Lower bounds from smaller clusters, for a biexciton on an ionized donor with hole mass 8 and electron mass 1 in a plane

Five point charges move in a continuous plane, with H = Σ pᵢ²/2mᵢ + Σᵢ<ⱼ qᵢqⱼ/rᵢⱼ and ħ = 1. Particles 1 to 5 have charges +1, +1, +1, −1, −1 and masses ∞, 8, 8, 1, 1. E is the bottom of the spectrum, with identical particles symmetric in space. Labels such as 14 name groups of particles. Bound E by splitting H.

Bounds are rounded outwards (lower ones down, upper ones up). Gaps, and percentages of them, come from the printed numbers.

If H is split into pieces, E is at least the sum of their ground energies. An attraction −g/r with kinetic energy νk²/2, where the momentum k is conjugate to the separation, has the ground energy −2g²/ν. An isolated pair has ν = 1/mᵢ + 1/mⱼ:
attracting pairs | g | ν | energy alone
14, 15 | 1 | 1 | −2
24, 25, 34, 35 | 1 | 1.125 | −16/9

Drop the repulsions (12, 13, 23, 45) and divide each particle's kinetic energy equally among its attractions. Rounded down, the pairs get ν₁₄ = ν₁₅ = 1/3; ν₂₄ = ν₂₅ = ν₃₄ = ν₃₅ = 0.3958, so E ≥ −2[2 × 1/(1/3) + 4 × 1/0.3958] ≥ −32.213. Better, particle 2 gives 0.5 to 24 and 0.5 to 25; 3 gives 0.5 to 34 and 0.5 to 35; 4 gives 0.38 to 14, 0.31 to 24 and 0.31 to 34; 5 gives 0.38 to 15, 0.31 to 25 and 0.31 to 35. Then ν₁₄ = ν₁₅ = 0.38; ν₂₄ = ν₂₅ = ν₃₄ = ν₃₅ = 0.3725, and E ≥ −2[2 × 1/0.38 + 4 × 1/0.3725] ≥ −32.003.

Any combination Σcₙpₙ with cⱼ − cᵢ = 1 (and c₁ = 0) is conjugate to the separation of i and j. A semidefinite program picks
k₁₄ = 0.166p₂ + 0.166p₃ + p₄ + 0.093p₅, ν₁₄ = 0.48
k₁₅ = 0.166p₂ + 0.166p₃ + 0.093p₄ + p₅, ν₁₅ = 0.48
k₂₄ = −0.303p₂ + 0.042p₃ + 0.697p₄ − 0.061p₅, ν₂₄ = 0.525
k₂₅ = −0.303p₂ + 0.042p₃ − 0.061p₄ + 0.697p₅, ν₂₅ = 0.525
k₃₄ = 0.042p₂ − 0.303p₃ + 0.697p₄ − 0.061p₅, ν₃₄ = 0.525
k₃₅ = 0.042p₂ − 0.303p₃ − 0.061p₄ + 0.697p₅, ν₃₅ = 0.525
To three decimals, Σνk² is 0.125p₂² + 0.125p₃² + 0.998p₄² + 0.998p₅² − 0.001p₂·p₃, and twice the kinetic energy is 0.125p₂² + 0.125p₃² + p₄² + p₅². Unrounded, the latter minus the former is positive semidefinite. So E ≥ −2[2 × 1/0.48 + 4 × 1/0.525] ≥ −23.572.

A triple can also keep part of a repulsion. Each takes a positive part of the kinetic form, which fixes its three ν (rounded here, with their shares of the isolated values; the rest of each is spent in triples that lack that pair). Its energy is at least inf (hφ)/φ for its Hamiltonian h and any φ > 0 (Barta). Here log φ is a polynomial of 255 terms in compactified distances, and Bernstein expansions verify the infimum. With optimized shares:
145: potential −0.26/r₁₄ − 0.26/r₁₅ + 0.32/r₄₅, with ν₁₄ = 0.1503 (15%), ν₁₅ = 0.1503 (15%), ν₄₅ = 0.1460 (7.3%). Its pair 14 alone would have −0.8995, and the triple is above −0.9161.
245 (and likewise 345): potential −0.25/r₂₄ − 0.25/r₂₅ + 0.34/r₄₅, with ν₂₄ = 0.1730 (15%), ν₂₅ = 0.1730 (15%), ν₄₅ = 0.0328 (1.6%). Its pair 24 alone would have −0.7225, and the triple is above −0.7308.
124 (and likewise 125, 134, 135): potential −0.37/r₁₄ − 0.41/r₂₄ + 0.5/r₁₂, with ν₁₄ = 0.2932 (29%), ν₂₄ = 0.3527 (31%), ν₁₂ = 0.0079 (6.3%). Its pair 24 alone would have −0.9532, and the triple is above −1.0651.
234 (and likewise 235): potential −0.34/r₂₄ − 0.34/r₃₄ + 0.5/r₂₃, with ν₂₄ = 0.2689 (24%), ν₃₄ = 0.2689 (24%), ν₂₃ = 0.0068 (2.7%). Its pair 24 alone would have −0.8598, and the triple is above −0.8652.
So E ≥ −0.9161 − 2 × 0.7308 − 4 × 1.0651 − 2 × 0.8652 ≥ −8.369.

From above, 300 correlated Gaussians give E ≤ −5.145, in ball arithmetic. Relative to that energy:
pieces | E ≥ | gap | seconds
pairs, equal shares | −32.213 | 526% | –
pairs, tuned shares | −32.003 | 522% | –
pairs, mixed momenta | −23.572 | 358% | 0.04
triples | −8.369 | 63% | 100
Thus −8.369 ≤ E ≤ −5.145, from the row for triples. Triples close 83% of the gap that pairs leave.

The rest is uncertified. The triples' own trial energies add up to −8.294, so up to about 2.3% of their gap comes from bounding them, and the rest from the splitting. With the repulsions dropped, the best triples would give about −22.0. In the Gaussian state the repulsion is 3.48 (12, 13), 1.41 (23) and 1.94 (45), or 37% of the pairs' gap of 18.427. Each triple's mean in that state exceeds its bound. The last column is the loss, relative to |E|, of the best splitting without that triple and its copies.
triple | mean | excess, over all copies | loss without it
145 | −0.5137 | 0.4024 | 6.1%
245 (×2) | −0.2562 | 0.9492 | 14%
124 (×4) | −0.7504 | 1.2588 | 102%
234 (×2) | −0.5592 | 0.6120 | 33%

The relaxations' optimal ⟨1/r⟩, beside the Gaussian state's:
pairs | coupling | pairs' optimum | triples' optimum | Gaussians
12, 13 | +1 | dropped | 1.6 | 1.74
14, 15 | −1 | 8.33 | 4.0 | 3.26
23 | +1 | dropped | 1.3 | 1.41
24, 25, 34, 35 | −1 | 7.62 | 3.5 | 2.65
45 | +1 | dropped | 0.87 | 1.94